Hydrogen in a lens-shaped cavity and an electric field

Hard paraboloids keep an electron to r + z < 2 and r − z < 6, with H = −½∇² − 1/r + 0.2z, in atomic units. Enclose E, the lowest level with L_z = 2, in the 3D continuum.

Bounds are rounded outwards (lower ones down, upper ones up), as are the least and greatest ratios before they are added. Gaps come from the printed numbers.

The cavity runs from z = −3 to 1, so the free atom gives E ≥ −1/18 − 0.6.

With ξ = r + z, η = r − z and ψ = (x + iy)² f(ξ)g(η), r(H − ε)ψ/ψ = α(ξ) + β(η) − 1, where
  αf = −ξf″ − 3f′ + (0.05ξ² − ½εξ)f,
  βg = −ηg″ − 3g′ + (−0.05η² − ½εη)g.
For positive f and g that vanish at the wall, min α + min β ≥ 1 proves E ≥ ε, and max α + max β ≤ 1 proves E ≤ ε, since (H − ε)ψ/ψ then has one sign (Barta). Put ξ = 2t in f and η = 6t in g, with derivatives in t from now on. When a quotient's numerator and denominator are expanded in t^j(1 − t)^(n − j), it is a weighted mean of the ratios of their coefficients.

At ε = 1.3:
  αf = −½t f″ − 1.5f′ − (1.3t − 0.2t²)f, and a finite α needs f″(1) = −3f′(1),
  f = (1 − t)(5 − 3t) = 5 − 8t + 3t²,
  α = (12 − 6.5t + 4.9t² − 0.6t³)/(5 − 3t),
  with ratios 12/5 ≈ 2.4000, 29.5/12 ≈ 2.4583, 27.9/9 ≈ 3.1000, 9.8/2 ≈ 4.9000.
  βg = −(1/6)t g″ − 0.5g′ − (3.9t + 1.8t²)g, and a finite β needs g″(1) = −3g′(1),
  g = (1 − t)(2 + 7t + 7t² − 4t³ − 9t⁴ + 3t⁶) = 2 + 5t − 11t³ − 5t⁴ + 9t⁵ + 3t⁶ − 3t⁷,
  β = (−2.5 − 10.3t − 5.9t² + 5.1t³ − 4.5t⁴ + 10.8t⁵ + 16.2t⁶ − 11.7t⁷ − 5.4t⁸)/(2 + 7t + 7t² − 4t³ − 9t⁴ + 3t⁶),
  with ratios −2.5/2 ≈ −1.2500, −30.3/23 ≈ −1.3174, −148/112 ≈ −1.3214, −386.6/297 ≈ −1.3017, −603/461 ≈ −1.3080, −574.7/421 ≈ −1.3651, −302.2/217 ≈ −1.3926, −66.9/57 ≈ −1.1737, −8.2/6 ≈ −1.3667.
Since 2.400 − 1.393 > 1, E ≥ 1.3.

At ε = 1.7:
  αf = −½t f″ − 1.5f′ − (1.7t − 0.2t²)f,
  f = (1 − t)(19 − 17t + 4t²) = 19 − 36t + 21t² − 4t³,
  α = (54 − 62.3t + 32.7t² − 10.2t³ + 0.8t⁴)/(19 − 17t + 4t²),
  with ratios 54/19 ≈ 2.842, 153.7/59 ≈ 2.605, 169.8/67 ≈ 2.534, 84.3/33 ≈ 2.555, 15/6 ≈ 2.500.
  6βg = −t g″ − 3g′ − (30.6t + 10.8t²)g,
  g = (1 − t)(1 + 6t + 8t² + 8t³ − 30t⁴ + 13t⁵) = 1 + 5t + 2t² − 38t⁴ + 43t⁵ − 13t⁶,
  β = (−15 − 61.6t − 225.4t² + 571.4t³ − 955.2t⁴ + 831.6t⁵ − 73.8t⁶ − 140.4t⁷)/[6(1 + 6t + 8t² + 8t³ − 30t⁴ + 13t⁵)],
  with ratios −15/6 ≈ −2.500, −166.6/78 ≈ −2.136, −910/390 ≈ −2.333, −2004.6/1038 ≈ −1.931, −2680.6/1422 ≈ −1.885, −2098.6/972 ≈ −2.159, −592.2/306 ≈ −1.935, −68.4/36 ≈ −1.900.
Since 2.85 − 1.88 < 1, E ≤ 1.7.

Polynomials fitted to flatten α and β do better, and are checked exactly. Numerical solutions guide the fits and each ε. The ranges are taken at ε ≈ E, and gaps are relative to the rise 1.58 above the free level. Degree 2 gave no enclosure.
degree | range of α | range of β | lower | upper | relative gap | seconds
3 | 0.15 | 1.4 | 1.1 | 2.5 | 0.89 | 0.2
4 | 0.063 | 0.85 | 1.38 | 2.00 | 0.39 | 0.2
6 | 3.2e-4 | 0.019 | 1.5175 | 1.5265 | 0.0057 | 0.1
8 | 3.2e-7 | 0.0024 | 1.5214 | 1.5226 | 7.6e-4 | 0.1
11 | 1.4e-10 | 2.9e-6 | 1.5220214 | 1.5220228 | 8.9e-7 | 0.2
15 | 1.7e-14 | 3.1e-9 | 1.5220220981 | 1.5220220996 | 9.5e-10 | 0.2
α and β approach the separation constants 2.704 and −1.704 (uncertified).

Varying the coefficient of z:
coefficient of z | lower | upper
−0.2 | 2.059980 | 2.059981
0 | 1.796999 | 1.797000
0.2 | 1.522022 | 1.522023
0.4 | 1.236009 | 1.236010
E is concave in that coefficient, so at 0.2 the chords give −1.431 ≤ ⟨z⟩ ≤ −1.374.